Shooting with a truncated series for a Coulomb-plus-linear potential in three dimensions

(a) A particle in three dimensions has H = −∇² + V with V = r/2 − 2/r (ħ²/2m = 1). E₀ is its lowest energy with angular momentum ℓ = 1. Enclose E₀ with a few terms of a Taylor series.
(b) As in (a), with V = 4r − 2/r.

Bounds are rounded outwards (lower ones down, upper ones up). Gaps and percentages come from the rounded numbers as printed.

(a) Writing ψ = rYf(r), with Y a spherical harmonic, makes f a radial function in 5 dimensions, with ∇²f = f″ + 4f′/r and weight r⁴.

Solve (H − E)Pφ = 0 by a series P = Σcₙrⁿ with c₀ = 1, and cut it off, leaving (H − E)Pφ = Rφ. If P > 0 and R ≥ 0, Barta's inequality gives E₀ ≥ E. If R ≤ 0 up to a first zero of P, then Pφ cut off there is a trial state, and E₀ ≤ E.

With E = 11/10 and φ = e^(−3r/2), n(n + 3)cₙ = (3n + 1)cₙ₋₁ − (67/20)cₙ₋₂ + (1/2)cₙ₋₃. So c₁ = 4/4 = 1 and c₂ = (7 − 67/20)/10 = 73/200. Stopping there,
  P = 73r²/200 + r + 1 > 0
  R = 73r³/400 − 2891r²/4000 + 4r/5 = (73/400)r(r − 2)² + 29r²/4000 + 7r/100 ≥ 0
so E₀ ≥ 11/10 = 1.1.

With E = 3/2 and φ = e^(−3r/2), n(n + 3)cₙ = (3n + 1)cₙ₋₁ − (15/4)cₙ₋₂ + (1/2)cₙ₋₃. So c₁ = 4/4 = 1, c₂ = (7 − 15/4)/10 = 13/40, c₃ = (13/4 − 15/4 + 1/2)/18 = 0 and c₄ = (−39/32 + 1/2)/28 = −23/896. Stopping there,
  P(6) = 1 + 6 + 117/10 − 1863/56 < 0
  −R = 23r⁵/1792 − 345r⁴/3584 + 139r³/560 = (23/1792)r³(r − 15/4)² + 1387r³/20480 ≥ 0 up to r = 6
so E₀ ≤ 3/2 = 1.5.

So 1.10 ≤ E₀ ≤ 1.50, a gap of 37% of the kinetic energy (1.09). Numerically (uncertified) E₀ ≈ 1.203. On the same scale the lower bound misses it by 9.4%, and the upper by 27%.

(b) With E = 6 and φ = e^(−5r/2), n(n + 3)cₙ = (5n + 3)cₙ₋₁ − (49/4)cₙ₋₂ + 4cₙ₋₃. So c₁ = 8/4 = 2 and c₂ = (26 − 49/4)/10 = 11/8. Stopping there,
  P = 11r²/8 + 2r + 1 > 0
  R = 11r³/2 − 283r²/32 + 17r/4 = (11/2)r(r − 5/6)² + 31r²/96 + 31r/72 ≥ 0
so E₀ ≥ 6.

With E = 22/3 and φ = e^(−2r), n(n + 3)cₙ = (4n + 2)cₙ₋₁ − (34/3)cₙ₋₂ + 4cₙ₋₃. So c₁ = 6/4 = 3/2, c₂ = (15 − 34/3)/10 = 11/30 and c₃ = (77/15 − 17 + 4)/18 = −59/135. Stopping there,
  P(3) = 1 + 9/2 + 33/10 − 59/5 < 0
  −R = 236r⁴/135 − 520r³/81 + 271r²/45 = (236/135)r²(r − 325/177)² + 9203r²/71685 ≥ 0 up to r = 3
so E₀ ≤ 22/3 < 7.34.

With E = 7 and φ = e^(−5r/2), n(n + 3)cₙ = (5n + 3)cₙ₋₁ − (53/4)cₙ₋₂ + 4cₙ₋₃. So c₁ = 8/4 = 2, c₂ = (26 − 53/4)/10 = 51/40, c₃ = (459/20 − 53/2 + 4)/18 = 1/40 and c₄ = (23/40 − 2703/160 + 8)/28 = −1331/4480. Stopping there,
  P(4) = 1 + 8 + 102/5 + 8/5 − 2662/35 < 0
  −R = 1331r⁵/1120 − 14467r⁴/3584 + 71r³/20 = (1331/1120)r³(r − 17/10)² + 51r⁴/12800 + 12941r³/112000 ≥ 0 up to r = 4
so E₀ ≤ 7.

So 6.00 ≤ E₀ ≤ 7.00, a gap of 29% of the kinetic energy (3.46). Numerically (uncertified) E₀ ≈ 6.749. On the same scale the lower bound misses it by 22%, and the upper bounds 7.34 and 7.00 by 17% and 7.3%.